Effective mass along ∇z from the ground state's density, in a hexagonal lattice with space group P6₃

In the infinite continuum, H = −∇² + (∇²√ρ)/√ρ has ground state √ρ, where

ρ = 1 − 0.2 C₁ + 0.15 C₂ − 0.15 C₃
C₁ = sin 2z
C₂ = [sin x − sin y − sin(x − y)] sin z
C₃ = [sin(2x − y) − sin(x − 2y) − sin(x + y)] sin z

The coordinates are the phases of the reciprocal basis vectors, in which ∇² = ∂x² + ∂x∂y + ∂y² + 0.25∂z². For small k along ∇z the lowest band is φ|k|². Bound φ = m/m*, which is also a mean-field condensate's superfluid fraction at this density.

Bounds are rounded outwards (lower ones down, upper ones up). Percentages come from the printed numbers.

For periodic u, the state √ρ exp(iκ(z + u)) has energy κ²J, where J = ⟨ρ|∇(z + u)|²⟩ is a mean over the cell. The best u is exact to order κ², so φ = min J/0.25. Subdividing the cell proves 0.44 ≤ ρ ≤ 1.56, so φ ≥ 0.44. By Cauchy–Schwarz, any conserved current also gives a lower bound. A uniform one gives φ ≥ 1/⟨1/ρ⟩ ≥ 0.93, and straight streamlines (Leggett) the mean of each line's harmonic mean, φ ≥ 0.94. At fixed z, ρ averages to 1 − 0.2 sin 2z, so the best u(z) gives the harmonic mean of that, φ ≤ 0.980.

Any u has a residual r = ∇·ρ∇(z + u), and correcting it would lower J by exactly ⟨r (−∇·ρ∇)⁻¹ r⟩. Replacing ρ there by its extremes puts the minimum between J − R/0.44 and J − R/1.56, where R = ⟨r (−∇²)⁻¹ r⟩. These 16 waves are needed, with −∇²f = tf:

wave | t | mean square
f₁ = cos 2z | 1 | 1/2
f₂ = [sin x − sin y − sin(x − y)] cos z | 1.25 | 3/4
f₃ = [sin(2x − y) − sin(x − 2y) − sin(x + y)] cos z | 3.25 | 3/4
f₄ = sin 2z | 1 | 1/2
f₅ = [sin x − sin y − sin(x − y)] sin z | 1.25 | 3/4
f₆ = [cos x + cos y + cos(x − y)] sin 2z | 2 | 3/4
f₇ = [sin(2x − y) − sin(x − 2y) − sin(x + y)] sin z | 3.25 | 3/4
f₈ = [sin x − sin y − sin(x − y)] sin 3z | 3.25 | 3/4
f₉ = [cos(2x − y) + cos(x − 2y) + cos(x + y)] sin 2z | 4 | 3/4
f₁₀ = sin 4z | 4 | 1/2
f₁₁ = [cos 2x + cos 2y + cos(2x − 2y)] sin 2z | 5 | 3/4
f₁₂ = [sin(2x − y) − sin(x − 2y) − sin(x + y)] sin 3z | 5.25 | 3/4
f₁₃ = [cos(3x − y) + cos(2x − 3y) + cos(x + 2y)] sin 2z | 8 | 3/4
f₁₄ = [cos(3x − 2y) + cos(2x + y) + cos(x − 3y)] sin 2z | 8 | 3/4
f₁₅ = [cos 3x + cos 3y + cos(3x − 3y)] sin 2z | 10 | 3/4
f₁₆ = [cos(4x − 2y) + cos(2x − 4y) + cos(2x + 2y)] sin 2z | 13 | 3/4

∇z·∇C₁ = 0.5 f₁, ∇z·∇C₂ = 0.25 f₂ and ∇z·∇C₃ = 0.25 f₃. So u = 0 has r = −0.1 f₁ + 0.0375 f₂ − 0.0375 f₃ and R = 0.1²×(1/2)/1 + 0.0375²×(3/4)/1.25 + 0.0375²×(3/4)/3.25 ≈ 0.006168, giving 0.943 ≤ φ ≤ 0.985. Next vary u in f₁, f₂ and f₃.

−∇·(C₁∇f₁) = f₁₀
−∇·(C₂∇f₁) = −(1/4) f₅ + (3/4) f₈
−∇·(C₃∇f₁) = −(1/4) f₇ + (3/4) f₁₂
−∇·(C₁∇f₂) = (3/8) f₅ + (7/8) f₈
−∇·(C₂∇f₂) = (3/8) f₄ − (1/2) f₆ + f₉ − (5/8) f₁₁
−∇·(C₃∇f₂) = −(3/4) f₁₃ + (3/4) f₁₄
−∇·(C₁∇f₃) = (11/8) f₇ + (15/8) f₁₂
−∇·(C₂∇f₃) = −(5/4) f₁₃ + (5/4) f₁₄
−∇·(C₃∇f₃) = (3/8) f₄ − f₉ + (5/2) f₁₅ − (13/8) f₁₆

With coefficients c₁, c₂ and c₃, J = 0.25 + 0.1 c₁ − 0.05625 c₂ + 0.05625 c₃ + 0.5 c₁² + 0.9375 c₂² + 2.4375 c₃². Near its minimum, u = −0.1 f₁ + 0.03 f₂ − 0.01 f₃ has J ≈ 0.24384 and
r = −0.005 f₃ − 0.00225 f₄ − 0.0015 f₅ + 0.00225 f₆ + 0.001 f₇ + 0.0165 f₈ − 0.003 f₉ − 0.02 f₁₀ + 0.0028125 f₁₁ − 0.015 f₁₂ − 0.00525 f₁₃ + 0.00525 f₁₄ − 0.00375 f₁₅ + 0.0024375 f₁₆.
Then R ≈ 0.000166 (its largest parts being 38% from f₈, 30% from f₁₀ and 19% from f₁₂), so 0.9738 ≤ φ ≤ 0.9750. The best u has the symmetry of ∇z·∇ρ, and all such waves up to a cutoff give:

symmetrized waves in u | J/0.25 ≤ | φ ≥ | φ ≤ | width/(1 − φ) | time
12 with t ≤ 3.25 | 0.97505 | 0.97414 | 0.97480 | 2.6% | 2 ms
31 with t ≤ 7 | 0.974675 | 0.974552 | 0.974641 | 0.35% | 1 ms
71 with t ≤ 12.25 | 0.9746198 | 0.9746077 | 0.9746164 | 0.034% | 2 ms
158 with t ≤ 21 | 0.97461409 | 0.97461330 | 0.97461387 | 0.0022% | 3 ms

So 1.02604737 ≤ m*/m ≤ 1.02604798. Second order in ρ − 1 gives 1 − 0.006168/0.25, which is provably too high, by about 2.8% of 1 − φ. Along ∇x, φ lies in [0.9847, 0.9848], so that direction is lighter.

Changing the modulation gives:

ρ | second order | certified φ
1 − 0.1 C₁ + 0.075 C₂ − 0.075 C₃ | 0.9938 | [0.9937, 0.9938]
1 + 0.15 C₂ − 0.15 C₃ | 0.9953 | [0.9952, 0.9953]
1 − 0.2 C₁ − 0.15 C₃ | 0.9787 | [0.9783, 0.9784]
1 − 0.2 C₁ + 0.15 C₂ | 0.9766 | [0.9761, 0.9762]